Order of two Bloch levels at Γ in a body-centred tetragonal lattice with space group I4₁/amd

A particle in the infinite continuum has H = −∇² + V, with

V = 0.8 C₁
C₁ = cos x cos z − sin y sin z

The coordinates are the phases bᵢ·r of the conventional cell's reciprocal basis, so ∇² = ∂x² + ∂y² + 0.75∂z², with energies in units of ħ²b₁²/2m. Reciprocal vectors G = (h, j, l) have integer entries with h + j + l even, and |G|² = h² + j² + 0.75l².

At Bloch vector k = (0, 0, 0), sector A is even under (x, y, z) → (−x, y, z) and (x, y + π, −z), and odd under (x, −y + π, z). Sector B is even under (−x, y, z) and (y + π/2, x + π/2, z + 3π/2), and odd under (x, y + π, −z). Bound their lowest levels, E_A and E_B, and Δ = E_B − E_A.

Bounds are rounded outwards (lower ones down, upper ones up). Percentages, and bounds on Δ for this V, come from the printed numbers.

Term by term V ≥ −(0.8×2) = −1.6, and subdividing the cell proves V ≥ v = −1.14.

Sector A has symmetrized waves of kinetic energy 1.75, 4, 5, …, of which six are needed.

function | kinetic energy t | mean square
f₁ = cos y sin z | 1.75 | 1/4
f₂ = sin 2y | 4 | 1/2
f₃ = cos x cos y sin 2z | 5 | 1/8
f₄ = cos x sin 2y cos z | 5.75 | 1/8
f₅ = sin 2y cos 2z | 7 | 1/4
f₆ = cos 3y sin z | 9.75 | 1/4

C₁f₁ = −(1/4) f₂ + (1/2) f₃ + (1/4) f₅
Vf₁ = −0.2 f₂ + 0.4 f₃ + 0.2 f₅
C₁f₂ = −(1/2) f₁ + f₄ + (1/2) f₆
Vf₂ = −0.4 f₁ + 0.8 f₄ + 0.4 f₆

So f₁ has energy θ = 1.75, and squared couplings (after normalization) w₂ = 0.2²×2 = 0.08, w₃ = 0.4²/2 = 0.08 and w₅ = 0.2² = 0.04. Orthogonal to f₁ and f₂, H ≥ t + v ≥ 5 − 1.14 = 3.86. So E = 1.668 is a lower bound if the Schur complement of H − E on f₁ and f₂ is nonnegative. Each other function lowers that by at most the product of its couplings over t + v − E, which leaves 1/4 × [[a, b], [b, c]], with
a = 0.082 − 0.08/2.192 − 0.04/4.192 ≥ 0.0359
c = 4.664 − 0.32/2.942 − 0.16/6.942 ≥ 4.5321
b = −0.4
As a > 0 and ac ≥ b², E_A ≥ 1.668. From above, f₁ + u f₂ has energy (1.75 − 0.8 u + 8 u²)/(1 + 2 u²), and u = 0.088 gives E_A ≤ 1.715.

Sector B starts at t = 1.75, 5, 5.75, …, of which six are needed.

function | t | mean square
g₁ = cos x sin z + sin y cos z | 1.75 | 1/2
g₂ = cos x sin y cos 2z | 5 | 1/8
g₃ = cos 2x sin y cos z − cos x cos 2y sin z | 5.75 | 1/4
g₄ = cos 2x sin 2z + cos 2y sin 2z | 7 | 1/2
g₅ = cos x sin 3z − sin y cos 3z | 7.75 | 1/2
g₆ = cos 2x sin y cos 3z + cos x cos 2y sin 3z | 11.75 | 1/4

C₁g₁ = g₂ + (1/4) g₄
Vg₁ = 0.8 g₂ + 0.2 g₄
C₁g₂ = (1/4) g₁ + (1/4) g₃ − (1/4) g₅ + (1/4) g₆
Vg₂ = 0.2 g₁ + 0.2 g₃ − 0.2 g₅ + 0.2 g₆

Here θ = 1.75, and w₂ = 0.8²/4 = 0.16 and w₄ = 0.2² = 0.04. Keeping g₁ and g₂, with E = 1.691 below 5.75 − 1.14:
a = 0.059 − 0.04/4.169 ≥ 0.0494
c = 0.82725 − 0.02/2.919 − 0.04/4.919 − 0.02/8.919 ≥ 0.81002
b = 0.2
As a > 0 and ac ≥ b², E_B ≥ 1.691. From above, g₁ + u g₂ has energy (1.75 + 0.4 u + 1.25 u²)/(1 + 0.25 u²), and u = −0.24 gives E_B ≤ 1.7015.

So far −0.024 ≤ Δ ≤ 0.0335, which leaves the order open. Now let P project on a sector's n functions of least kinetic energy, listed above or not. Ritz's upper bound ignores the rest. Schur's lower bound keeps the couplings to them, but lowers V to −1.14 among them. Aronszajn's lowers W = V + 1.14 ≥ 0 to WP(PWP)⁻¹PW, and also bounds the second level, which Temple's inequality needs.

sector | n | Ritz (upper) | Schur | Aronszajn | Temple | (upper − best lower)/splitting | time
A | 1 | 1.75 | 1.63 | 1.64 | 1.58 | 1016% | 4 ms
A | 3 | 1.692 | 1.679 | 1.680 | 1.669 | 111% | 5 ms
A | 7 | 1.68295 | 1.68255 | 1.68256 | 1.68165 | 3.6% | 5 ms
A | 16 | 1.6826118 | 1.6826072 | 1.6826072 | 1.6825856 | 0.042% | 6 ms
A | 38 | 1.68260760 | 1.68260759 | 1.68260759 | 1.68260759 | 9.2×10⁻⁵% | 8 ms
B | 1 | 1.750 | 1.667 | 1.672 | 1.663 | 720% | 5 ms
B | 3 | 1.7013 | 1.6913 | 1.6915 | 1.6878 | 90% | 5 ms
B | 7 | 1.69365 | 1.69341 | 1.69341 | 1.69299 | 2.2% | 5 ms
B | 17 | 1.69343798 | 1.69343781 | 1.69343782 | 1.69343712 | 0.0015% | 6 ms

Hence 0.01083022 ≤ Δ ≤ 0.01083039, and A is lower. Among all the levels at this k (uncertified), E_A is shared by bands 6 and 7 and E_B is band 8.

First-order perturbation theory gives Δ = 0, missing the splitting. Second order gives 1.75 − 0.08/2.25 − 0.08/3.25 − 0.04/5.25 ≈ 1.68221 for A, which is provably too low, by about 3.7% of |Δ|. For B it gives 1.75 − 0.16/3.25 − 0.04/5.25 ≈ 1.69315, which is provably too low, by about 2.7% of |Δ|.

With λV in place of V, the two unrounded second-order sums predict Δ ≈ 0.01094 λ².

λ | predicted | certified Δ
−1 | 0.0109 | [0.0108, 0.0109]
0.25 | 0.000684 | [0.000683, 0.000684]
0.5 | 0.00274 | [0.00272, 0.00273]
1 | 0.0109 | [0.0108, 0.0109]
2 | 0.0438 | [0.0420, 0.0421]
4 | 0.175 | [0.150, 0.151]